Four strictly correlated electrons in a three-dimensional harmonic dot

In continuous three-dimensional space, four electrons have the angle-averaged density ρ of oscillator orbitals of unit length. By radial nodes and angular momentum, the occupations are 2 in (0, 0) and 2 in (0, 1). Pairs at distance d repel with w = exp(−d/5)/d. V is the least mean repulsion of any plan, a joint distribution of the 4 positions with density ρ.

Bounds on V are rounded outwards (lower ones down, upper ones up), and percentages come from the printed numbers.

A first bound uses only ∫r²ρ = 2·1.5 + 2·2.5 = 8. As Σ_{i<j} d² = 4Σ|r_i|² − |Σr_i|², the mean d² of the 6 pairs is at most (2/3)·8 ≈ 5.33, and since w is falling and convex in d², V is at least 6 times w at that d²: V ≥ 1.63.

Upper bounds. The mean number N(r) within r is 1, 2, … at r = 0.942, 1.29, 1.66. Cut ρ into 1600 thin shells of equal weight, deal them into 400 equally likely configurations, optimize each one's angles and rotate it at random. Placing electrons at N(r) = t, 1 + t, 2 + t, … for 0 < t < 1 gives V ≤ 1.91862, the zigzag t, 2 − t, 2 + t, 4 − t gives 1.88339, and annealing the deal gives 1.87974 (5 s).

Lower bounds. Suppose w ≥ g = u(r) + u(r′) + Σ_{l≤L} K_l(r, r′) P_l(cos θ) at all radii and mutual angles θ, where each kernel K_l is positive semidefinite. Summed over all pairs and self-pairs, its term is a sum of squared multipole moments, which average at least those of ρ (zero for l > 0). So V ≥ 3∫ρu + ½∬ρρK₀ − ½Σ∫ρK_l(r, r). A semidefinite program finds g in 18 radial splines, and interval arithmetic checks it everywhere, lowering it slightly where needed. Gaps to the best plan are relative to its repulsion:
L | unknowns | V ≥ | gap | time | g at r = r′ = 1.3
0 | 171 | 1.46525 | 22% | 5 s | 0.229
1 | 342 | 1.87942 | 0.017% | 7 s | 0.363 + 0.165 cos θ
2 | 513 | no gain | 0.017% | 7 s | 0.363 + 0.166 cos θ
3 | 684 | no gain | 0.017% | 8 s | 0.364 + 0.167 cos θ
Terms of g under 0.0005 in size are left out.

So 1.87942 ≤ V ≤ 1.87974. What follows is uncertified.

The bound's derivative approximates the Kantorovich potential v = δV/δρ; a trap −v would balance the repulsion. The last three columns are averages over the best plan, for an electron at r and for the count within r:
r | N(r) | ρ | v − v(2.2) | outward force | distance to nearest neighbour | count's variance
0.52 | 0.20 | 0.32 | 0.883 | 0.51 | 1.7 | 0.16
0.77 | 0.59 | 0.28 | 0.742 | 0.60 | 1.7 | 0.24
0.94 | 1.00 | 0.24 | 0.638 | 0.62 | 1.6 | 0.13
1.1 | 1.44 | 0.19 | 0.540 | 0.60 | 1.7 | 0.49
1.2 | 1.74 | 0.17 | 0.481 | 0.59 | 1.7 | 0.69
1.4 | 2.34 | 0.12 | 0.366 | 0.55 | 1.8 | 0.78
1.5 | 2.62 | 0.095 | 0.312 | 0.53 | 1.8 | 0.59
1.7 | 3.10 | 0.058 | 0.211 | 0.48 | 1.8 | 0.23
1.9 | 3.46 | 0.033 | 0.120 | 0.43 | 2.1 | 0.25
2.2 | 3.79 | 0.012 | 0 | 0.37 | 2.4 | 0.17

How closely the rounded series for g follow w at r = r′ = 1.3:
θ | w | L = 1 | L = 2 | L = 3
15° | 2.753 | 0.522 | 0.523 | 0.525
30° | 1.299 | 0.506 | 0.507 | 0.509
45° | 0.824 | 0.480 | 0.480 | 0.482
60° | 0.593 | 0.446 | 0.446 | 0.448
75° | 0.460 | 0.406 | 0.406 | 0.407
90° | 0.377 | 0.363 | 0.363 | 0.364
105° | 0.321 | 0.320 | 0.320 | 0.321
120° | 0.283 | 0.281 | 0.280 | 0.281
150° | 0.241 | 0.220 | 0.219 | 0.219
180° | 0.229 | 0.198 | 0.197 | 0.197

Each program's dual is a relaxed pair distribution. In any plan 4 + 2⟨Σ_{i<j} P_l(cos θ)⟩ is a mean square, but these distributions need to keep it nonnegative only for l ≤ L:
l | L = 1 | L = 2 | L = 3 | plan
1 | 0.1 | 0.1 | 0.1 | 0.1
2 | 0.1 | 0.1 | 0.1 | 0.1
3 | 8 | 8 | 8 | 8
4 | 4 | 4 | 4 | 4
5 | 0.7 | 0.7 | 0.7 | 0.7
6 | 6 | 6 | 6 | 6

Some of the plan's configurations, as radii and angles from the outermost, with their repulsion before rounding:
1.6 at 0°, 1.6 at 112°, 1.6 at 111°, 0.41 at 106°: repulsion 1.84
1.8 at 0°, 1.4 at 109°, 1.4 at 109°, 0.60 at 100°: repulsion 1.90
1.9 at 0°, 1.3 at 107°, 1.2 at 106°, 0.72 at 99°: repulsion 1.92
2.2 at 0°, 1.2 at 106°, 1.1 at 103°, 0.82 at 97°: repulsion 1.90
2.4 at 0°, 1.1 at 102°, 1.0 at 101°, 0.90 at 97°: repulsion 1.86